Two electrons in an oblate quantum dot

Two electrons in a trap with frequencies 1, 1 and 2.5 have the relative Hamiltonian H = p² + ¼[x² + y² + 6.25z²] + λ/r on ℝ³, in oscillator units, with λ = 6. E₁ ≤ E₂ ≤ … are its triplet levels that are odd in z, with angular momentum 0 about that axis.

Bounds, including ρ, are rounded outwards (lower ones down, upper ones up). Gaps come from the printed numbers.

At λ = 0, the levels 2.5(i + ½) + (j + 1), with i odd and j = 0, 2, …, begin with 4.75 at (1, 0), 6.75 at (1, 2), 8.75 at (1, 4), 9.75 at (3, 0), 10.75 at (1, 6) and 11.75 at (3, 2). The tangent 6/r ≥ 9/2.45 − 3r²/2.45³ takes 0.8160 off each squared trap frequency, leaving modes 2.3311 and 0.4290. So E₁ ≥ 7.599 from 3.6735 + 1.5 × 2.3311 + 1 × 0.4290 and E₂ ≥ 8.457 from 3.6735 + 1.5 × 2.3311 + 3 × 0.4290.

Trial functions are rᵏ Y(l, m = 0) exp(−0.4r²), with θ the angle from the z axis and |l| ≤ k ≤ D. H sends rᵏ to [l(l + 1) − k(k + 1)]rᵏ⁻² + λrᵏ⁻¹ + (1.6k + 2.4)rᵏ + (−0.39 + 1.3125 cos²θ)rᵏ⁺², and between l = 1, 3 and 5, cos²θ has diagonal 3/5, 23/45, 59/117 and couplings √(12/175) and √(400/6237).

Levels rise with λ, and if Eₙ₊₁ ≥ ρ, a state with mean η < ρ and variance σ² proves Eₙ ≥ η − σ²/(ρ − η). So start from E₆ ≥ 11.75, and raise λ while the Ritz value of E₅ (D = 28) stays under that.
λ | Ritz values just below η | η − σ²/(ρ − η) | from here on
2.5 | 6.31, 7.97, 9.79, 11.09 | 11.6884 − (6.8×10⁻⁷)/(11.75 − 11.6884) | E₅ ≥ 11.688
3.6 | 6.91, 8.50, 10.24 | 11.6344 − (3.4×10⁻⁸)/(11.688 − 11.6344) | E₄ ≥ 11.634

At λ = 6, take ρ = 11.634. On the lowest three Ritz vectors, each negative eigenvalue μ of H − ρ against (H − ρ)² gives one of Lehmann's lower bounds ρ + 1/μ, from E₃ down. E₁'s gap is relative to its Coulomb shift 3.33.
D | functions | E₃ | E₂ | E₁ | σ² for E₁ | gap | time
4 | 6 | [8.63, 13.16] | [5.89, 10.82] | ≤ 8.387 | 1.2 | – | 6 ms
6 | 12 | [9.30, 12.18] | [7.97, 9.99] | ≤ 8.153 | 0.45 | – | 10 ms
8 | 20 | [9.62, 11.60] | [8.08, 9.71] | [−42.21, 8.10] | 0.12 | 1511% | 10 ms
12 | 42 | [10.37, 11.24] | [9.544, 9.598] | [8.0817, 8.0830] | 0.0032 | 0.039% | 20 ms
16 | 72 | [11.158, 11.202] | [9.59354, 9.59422] | [8.082798, 8.082811] | 4.2×10⁻⁵ | 0.00039% | 40 ms
24 | 156 | [11.200873, 11.200889] | [9.594152841, 9.594152935] | [8.082808859, 8.082808861] | 2.9×10⁻⁹ | 6.0×10⁻⁸% | 0.11 s
For E₁ alone, ρ = 8.457 would have served too. E₁'s trial state has weights 0.5798, 0.3361, 0.0724, 0.0104, 0.0012, 0.0001 in l = 1, 3, 5, 7, 9, 11, and under 0.0001 in each other l.